Lowest level of a polyomino of 17 squares with repulsive walls

A B C · ·
D E F G H
I J K L M
N O P Q ·

In the union of these 17 unit squares, a particle has the energy ∫|∇ψ|² + ∮αψ², so that ∂ψ/∂n + αψ = 0 on the boundary. Here α = 2 on every wall. Bound the lowest eigenvalue λ, in the continuum. Also bound s = ∫ψ² over the walls with α = 2, for the normalized ground state.

Bounds are rounded outwards (lower ones down, upper ones up). Gaps and the bounds on s come from the printed numbers.

A constant ψ gives λ ≤ (2×18)/17 = 36/17. Along a straight run of squares, the energy per unit probability is at least the lowest level of an interval with the same length and end coefficients.

direction | runs | length | α at the ends | level ≥
along x | ABC | 3 | 2, 2 | 0.6319
along x | DEFGH, IJKLM | 5 | 2, 2 | 0.2761
along x | NOPQ | 4 | 2, 2 | 0.3997
along y | ADIN, BEJO, CFKP | 4 | 2, 2 | 0.3997
along y | GLQ | 3 | 2, 2 | 0.6319
along y | HM | 2 | 2, 2 | 1.1596

No square's two runs are cheaper than D's, so slicing gives λ ≥ 0.6758.

From above, try a piecewise bilinear ψ with these corner values:

 2  5  5  2  ·  ·
 5 12 14  8  4  1
 6 16 19 16  9  3
 5 13 16 14  6  1
 2  5  6  5  2  ·

Summed over A to Q, ∫|∇ψ|² = (316 + 394 + 468 + 480 + 160 + 384 + 444 + 204 + 514 + 108 + 76 + 376 + 220 + 388 + 514 + 556 + 460)/6 = 3031/3 and ∫ψ² = (1450 + 3112 + 2124 + 3660 + 8452 + 7500 + 3300 + 750 + 3856 + 9270 + 9544 + 4744 + 922 + 1594 + 3856 + 4060 + 1864)/36 = 35029/18. The integral of ψ² is 337 where α = 2. So λ ≤ 30318/35029 ≤ 0.8656.

Hersch's method gives each shared edge its own number p, and adds p∫ψ² over that edge to the energy on one side and −p∫ψ² on the other, which changes nothing in total. Each square then separates into intervals with these Robin coefficients at their ends (α at walls), and λ is at least the lowest square's level. The table gives each interval's two coefficients and its ground state, with rounded constants and coordinates measured within the square, and adds up the exact levels, each rounded down.

square | x ends: ground state | y ends: ground state | level ≥
A | (2, −0.431): sin(0.678x + 0.33) | (−0.484, 2): sin(0.601(1−y) + 0.29) | 0.4591 + 0.3610 = 0.8201
B | (0.431, 0.116): cos(0.709x − 0.55) | (−0.507, 2): sin(0.563(1−y) + 0.27) | 0.5022 + 0.3175 = 0.8197
C | (−0.116, 2): sin(0.994(1−x) + 0.46) | (−0.745, 2): sinh(0.408(1−y) + 0.21) | 0.9870 − 0.1663 = 0.8207
D | (2, −0.445): sin(0.658x + 0.32) | (−0.025, 0.484): cos(0.621y + 0.040) | 0.4335 + 0.3862 = 0.8197
E | (0.445, 0.054): cos(0.668x − 0.59) | (−0.05, 0.507): cos(0.611y + 0.082) | 0.4464 + 0.3733 = 0.8197
F | (−0.054, 0.498): cos(0.602x + 0.089) | (−0.107, 0.745): cos(0.677y + 0.16) | 0.3621 + 0.4578 = 0.8199
G | (−0.498, 0.702): sinh(0.369(1−x) + 0.58) | (−0.136, 2): sin(0.978(1−y) + 0.45) | −0.1365 + 0.9561 = 0.8196
H | (−0.702, 2): sinh(0.272(1−x) + 0.14) | (−0.175, 2): sin(0.946(1−y) + 0.44) | −0.0741 + 0.8950 = 0.8209
I | (2, −0.46): sin(0.637x + 0.31) | (0.444, 0.025): cos(0.643y − 0.60) | 0.4058 + 0.4135 = 0.8193
J | (0.46, −0.011): cos(0.620x − 0.64) | (0.435, 0.05): cos(0.659y − 0.58) | 0.3848 + 0.4344 = 0.8192
K | (0.011, 0.352): cos(0.571x − 0.019) | (0.431, 0.107): cos(0.702y − 0.55) | 0.3264 + 0.4927 = 0.8191
L | (−0.352, 0.927): sin(0.456(1−x) + 0.46) | (0.547, 0.136): cos(0.782y − 0.61) | 0.2082 + 0.6120 = 0.8202
M | (−0.927, 2): sinh(0.762(1−x) + 0.40) | (2, 0.175): sin(1.18y + 0.53) | −0.5809 + 1.4003 = 0.8194
N | (2, −0.471): sin(0.621x + 0.30) | (2, −0.444): sin(0.660y + 0.32) | 0.3853 + 0.4353 = 0.8206
O | (0.471, −0.033): cos(0.606x − 0.66) | (2, −0.435): sin(0.672y + 0.32) | 0.3674 + 0.4518 = 0.8192
P | (0.033, 0.364): cos(0.600x − 0.055) | (2, −0.431): sin(0.678y + 0.33) | 0.3601 + 0.4591 = 0.8192
Q | (−0.364, 2): sin(0.761(1−x) + 0.36) | (2, −0.547): sin(0.490y + 0.24) | 0.5792 + 0.2405 = 0.8197

Hence λ ≥ 0.8191, set by K. Subdividing tightens this. Each row below uses the optimal p on its grid for the lower bound, and Rayleigh–Ritz with piecewise biquadratic functions for the upper one. Graded parts grow as 1:3:5:… from both ends.

parts per side | numbers p | functions | lower | upper | gap/upper | time
1 | 25 | 87 | 0.8196 | 0.8248 | 0.63% | 10 ms
2 equal | 118 | 309 | 0.8226 | 0.8244 | 0.22% | 20 ms
4 graded | 508 | 1161 | 0.82371 | 0.82426 | 0.067% | 60 ms
8 graded | 2104 | 4497 | 0.82409 | 0.82425 | 0.019% | 0.4 s
16 graded | 8560 | 17697 | 0.824202 | 0.824240 | 0.0046% | 1.3 s

If α = 2 is changed to β, the old ground state shows that the new level is at most 0.824240 + (β − 2)s.

β | lower | upper | hence
1 | 0.60062 | 0.60065 | s ≤ 0.224
1.8 | 0.79186 | 0.79193 | s ≤ 0.162
2.2 | 0.85251 | 0.85260 | s ≥ 0.141
3 | 0.93789 | 0.93802 | s ≥ 0.113

The best biquadratic trial state has s = 0.151, with 28.0% along the bottom of NOPQ, 25.0% along the left of ADIN, 15.1% along the top of ABC, 12.6% along the top of GH and 19.3% along the other four.